A local average in the hard-core lattice gas on the star (3.12.12) lattice with two types of bond

The infinite star (3.12.12) lattice has sites A to F in each cell (x,y). With a bare letter meaning cell 0, the bonds of type 1 are the translates of A–B, A–C, A–F(0,−1), B–C, B–E(−1,0) and C–D; those of type 2 are the translates of D–E, D–F and E–F. Each site holds n = 0 or 1 particles. The Boltzmann weight has a factor (1 − nᵢnⱼ) for each bond of type 1 and (3/2)^(nᵢnⱼ) for each bond of type 2. Bound ⟨nᵢ⟩ on site A, averaged over the lattice's symmetries, in any periodic Gibbs state.

Bounds are rounded outwards (lower ones down, upper ones up), and the gaps between them come from the printed numbers.

Averaging over lattice symmetries keeps a state Gibbs. In a Gibbs state any finite set of free sites has Boltzmann probabilities given its boundary (the Dobrushin–Lanford–Ruelle equations), but the boundary's distribution is unknown. So any quantity's average lies between its least and greatest conditional mean, and terms that average to zero by symmetry may be added to it first. The tables give these conditional means, with one boundary state for each distinct row of means, and in each ⟨X⟩ is the wanted average. Boundary states that break an exclusion, or leave the free sites no allowed state, cannot occur and are left out.

Let site 0 = A be free, with the boundary 1 = B, 2 = C, 3 = F(0,−1). Take X = n₀ and Y = (n₁ + n₂)/2. By symmetry ⟨X⟩ = ⟨Y⟩.
boundary | odds 0:1 | X | Y | X − (X − Y) | X − (1/2)(X − Y)
000 | 1:1 | 1/2 | 0 | 0 | 1/4
001 | 1:0 | 0 | 0 | 0 | 0
010 | 1:0 | 0 | 1/2 | 0.500 | 1/4
X − (X − Y) is least at 000 and 001, so ⟨X⟩ ≥ 0. X − (1/2)(X − Y) is greatest at 000 and 010, so ⟨X⟩ ≤ 1/4.

Let sites 0 = F(0,−1) and 1 = A be free, with the boundary 2 = D(0,−1), 3 = E(0,−1), 4 = B, 5 = C. Take X = n₁, Y = (n₄ + n₅)/2, V = n₀ and W = (n₂ + n₃)/2. By symmetry ⟨X⟩ = ⟨Y⟩ and ⟨V⟩ = ⟨W⟩.
boundary | odds 00:01:10 | X | Y | V | W | X − (17/41)(X − Y) − (1/14)(V − W) | X − (16/47)(X − Y) − (7/90)(V − W)
0000 | 1:1:1 | 1/3 | 0 | 1/3 | 0 | 295/1722 | 0.194
0001 | 1:0:1 | 0 | 1/2 | 1/2 | 0 | 0.172 | 0.131
0100 | 2:2:3 | 2/7 | 0 | 3/7 | 1/2 | 0.172 | 0.194
0101 | 2:0:3 | 0 | 1/2 | 3/5 | 1/2 | 0.200 | 0.162
1100 | 4:4:9 | 4/17 | 0 | 9/17 | 1 | 0.17135 | 0.192
1101 | 4:0:9 | 0 | 1/2 | 9/13 | 1 | 0.229 | 0.19414
X − (17/41)(X − Y) − (1/14)(V − W) is least at 0000, so ⟨X⟩ ≥ 295/1722. X − (16/47)(X − Y) − (7/90)(V − W) is greatest at 1101, so ⟨X⟩ ≤ 0.1942.

Using every such identity gives a linear program for the boundary states' probabilities. Each row below adds one set of free sites, which replaces any that it contains. Gaps are relative to |⟨nᵢ⟩|, which is 0.182 at the last row's midpoint.
region added | unknowns | ⟨nᵢ⟩ ≥ | ⟨nᵢ⟩ ≤ | gap | time
each single site | 10 | 0.112 | 0.250 | 76% | 0.02 s
A, B | 12 | 0.112 | 0.213 | 55% | 0.01 s
D, E | 12 | 0.112 | 0.212 | 55% | 0.01 s
F(0,−1), A | 19 | 0.177 | 0.192 | 8.2% | 0.02 s
A, B, C | 17 | 0.177 | 0.192 | 8.2% | 0.02 s
D, E, F | 15 | 0.177 | 0.192 | 8.2% | 0.02 s
A, B, C, D | 14 | 0.1773 | 0.1860 | 4.8% | 0.01 s
D(−1,0), E(−1,0), A, B, C | 20 | 0.1807 | 0.1843 | 2.0% | 0.02 s
D(−1,0), E(−1,0), F(−1,0), A, B, C | 10 | 0.1807 | 0.1841 | 1.9% | 0.01 s
A, B, C, D, F, A(0,1), B(0,1) | 42 | 0.1816 | 0.1828 | 0.66% | 0.05 s

In row 10, the range is [0.1015, 0.3158] from one region and its own symmetries alone, [0.1807, 0.1841] with identities between single sites and [0.1816, 0.1828] with those between pairs. The largest shifts, in total variation, that each neighbour alone can cause in a site's distribution sum to as much as 3×1/2 = 1.50, so Dobrushin's criterion does not apply. With the weight (3/2)^(nᵢnⱼ) changed to w^(nᵢnⱼ), row 10 gives [0.1951, 0.1954] at w = 8/7, [0.1912, 0.1918] at w = 5/4, [0.1605, 0.1631] at w = 2 and [0.1189, 0.1227] at w = 3.